Ground-state bootstrap of three planar rotors with nematic coupling

The angles φⱼ have period 2π, and nⱼ = −i ∂/∂φⱼ has no cut-off. H = n₁² + n₂² + n₃² + V, with
  V = 2 cos φ₁ + 2 cos φ₂ + 2 cos φ₃ − cos(2φ₁ − 2φ₃) − cos(2φ₁ − 2φ₂).
Bound the ground energy E₀ on both sides.

Bounds, including derived ones, are rounded outwards (lower ones down, upper ones up). Gaps and growth factors come from the printed numbers.

The ground state is invariant under (φ₁, φ₂, φ₃) → (−φ₁, −φ₂, −φ₃) and (φ₂, φ₃) → (φ₃, φ₂). For an angle θ, write i[H, θ] = 2κm with [θ, m] = i, and V′ = i[m, V]. The stationarity of m sin tθ is the recursion 2κt⟨m cos tθ m⟩ = ⟨V′ sin tθ⟩ − ½κt³⟨cos tθ⟩. For instance, at t = 1:
  θ = 2φ₁ − 2φ₃: κ = 8, m = 0.25n₁ − 0.25n₃, V′ = −0.5 sin φ₁ + 0.5 sin φ₃ + sin(2φ₁ − 2φ₃) + 0.5 sin(2φ₁ − 2φ₂)
    ⟨m cos θ m⟩ = (2 − ⟨cos(2φ₁ − φ₃)⟩ − ⟨cos(φ₁ − 2φ₃)⟩ − 16⟨cos(2φ₁ − 2φ₃)⟩ + ⟨cos(2φ₂ − 2φ₃)⟩ + ⟨cos(3φ₁ − 2φ₃)⟩ + ⟨cos(2φ₁ − 3φ₃)⟩ − 2⟨cos(4φ₁ − 4φ₃)⟩ − ⟨cos(4φ₁ − 2φ₂ − 2φ₃)⟩)/64
  θ = φ₁: κ = 1, m = n₁, V′ = −2 sin φ₁ + 2 sin(2φ₁ − 2φ₃) + 2 sin(2φ₁ − 2φ₂)
    ⟨m cos θ m⟩ = −0.5 − 0.25⟨cos φ₁⟩ + 0.5⟨cos 2φ₁⟩ + 0.5⟨cos(φ₁ − 2φ₃)⟩ + 0.5⟨cos(φ₁ − 2φ₂)⟩ − 0.5⟨cos(3φ₁ − 2φ₃)⟩ − 0.5⟨cos(3φ₁ − 2φ₂)⟩
  θ = φ₂: κ = 1, m = n₂, V′ = −2 sin φ₂ − 2 sin(2φ₁ − 2φ₂)
    ⟨m cos θ m⟩ = −0.5 − 0.25⟨cos φ₂⟩ + 0.5⟨cos 2φ₂⟩ + 0.5⟨cos(2φ₁ − φ₂)⟩ − 0.5⟨cos(2φ₁ − 3φ₂)⟩

For a real periodic F, H is the local energy ε = (H exp F)/exp F plus a positive form in the operators ∂ⱼ − ∂ⱼF. Take
  F = −0.9 cos φ₁ − 0.9 cos φ₂ − 0.9 cos φ₃ + 0.1 cos(2φ₁ − 2φ₃) + 0.1 cos(2φ₁ − 2φ₂)
  ∂₁F = 0.9 sin φ₁ − 0.2 sin(2φ₁ − 2φ₃) − 0.2 sin(2φ₁ − 2φ₂)
  ∂₂F = 0.9 sin φ₂ + 0.2 sin(2φ₁ − 2φ₂)
  ∂₃F = 0.9 sin φ₃ + 0.2 sin(2φ₁ − 2φ₃)
  ε = −1.295 + 1.1 cos φ₁ + 1.1 cos φ₂ + 1.1 cos φ₃ + 0.405 cos 2φ₁ + 0.405 cos 2φ₂ + 0.405 cos 2φ₃ + 0.18 cos(2φ₁ − φ₃) + 0.18 cos(2φ₁ − φ₂) + 0.18 cos(φ₁ − 2φ₃) + 0.18 cos(φ₁ − 2φ₂) − 0.2 cos(2φ₁ − 2φ₃) − 0.2 cos(2φ₁ − 2φ₂) − 0.04 cos(2φ₂ − 2φ₃) − 0.18 cos(3φ₁ − 2φ₃) − 0.18 cos(3φ₁ − 2φ₂) − 0.18 cos(2φ₁ − 3φ₃) − 0.18 cos(2φ₁ − 3φ₂) + 0.04 cos(4φ₁ − 4φ₃) + 0.04 cos(4φ₁ − 2φ₂ − 2φ₃) + 0.04 cos(4φ₁ − 4φ₂)
A sum of squares proves ε ≥ −4.23, so E₀ ≥ −4.23.

At level L, an operator O combines products of up to L of V's exponentials, and of up to L − 1 with one nⱼ. Every state has ⟨O†O⟩ ≥ 0, and the ground state is stationary and has ⟨O†[H, O]⟩ ≥ 0 too. The least and greatest ⟨H⟩ that they allow bound E₀, by exactly checked semidefinite duals. The gap is from the lower bound to the best trial energy, relative to the energy gained from V, −E₀ ≈ 3.58.

L | operators | lower, from ⟨O†O⟩ alone | lower | upper | gap | seconds
1 | 14 | −4.35 | −4.04 | none | 0.13 | 0.1
2 | 94 | −3.589 | −3.5840 | −1.28 | 0.0020 | 10

Trial states give E₀ ≤ −3.488 (a product state) and E₀ ≤ −3.5769 (all |nⱼ| ≤ 9). With constraints left out at level 2:

restriction | lower | distance from the best trial energy grows by
no exponential multiplies an nⱼ | −3.610 | ×4.7
⟨O†[H, O]⟩ ≥ 0 only at level 1, stationarity kept | −3.588 | ×1.6
no new operator uses φ₂ or φ₃ | −3.68 | ×15

The constraints bound other means too. The last two columns are uncertified.

mean of | certified at level 2, with ⟨H⟩ ≤ the trial energy | an optimum of ⟨O†O⟩ ≥ 0 at level 1 | product state
cos(2φ₁ − 2φ₂) | [0.2555, 0.2619] | 0.44 | 0.18
cos φ₁ | [−0.808, −0.790] | −0.80 | −0.81
cos φ₂ | [−0.786, −0.774] | −0.78 | −0.79
n₁² | [0.594, 0.633] | 0.45 | 0.60

O = −sin φ₁ − sin φ₂ − sin φ₃ has zero mean, ⟨O[H, O]⟩ ≤ 2.107 and ⟨O²⟩ ≥ 1.079, so E₁ − E₀ ≤ 1.953 (diagonalization gives 1.792). Second-order perturbation theory gives −6.13, which is provably too low. The harmonic approximation min V + ½Σω, with min V ≈ −8 and ω ≈ 2, 3.46, 5.29, gives −2.625, which is provably too high.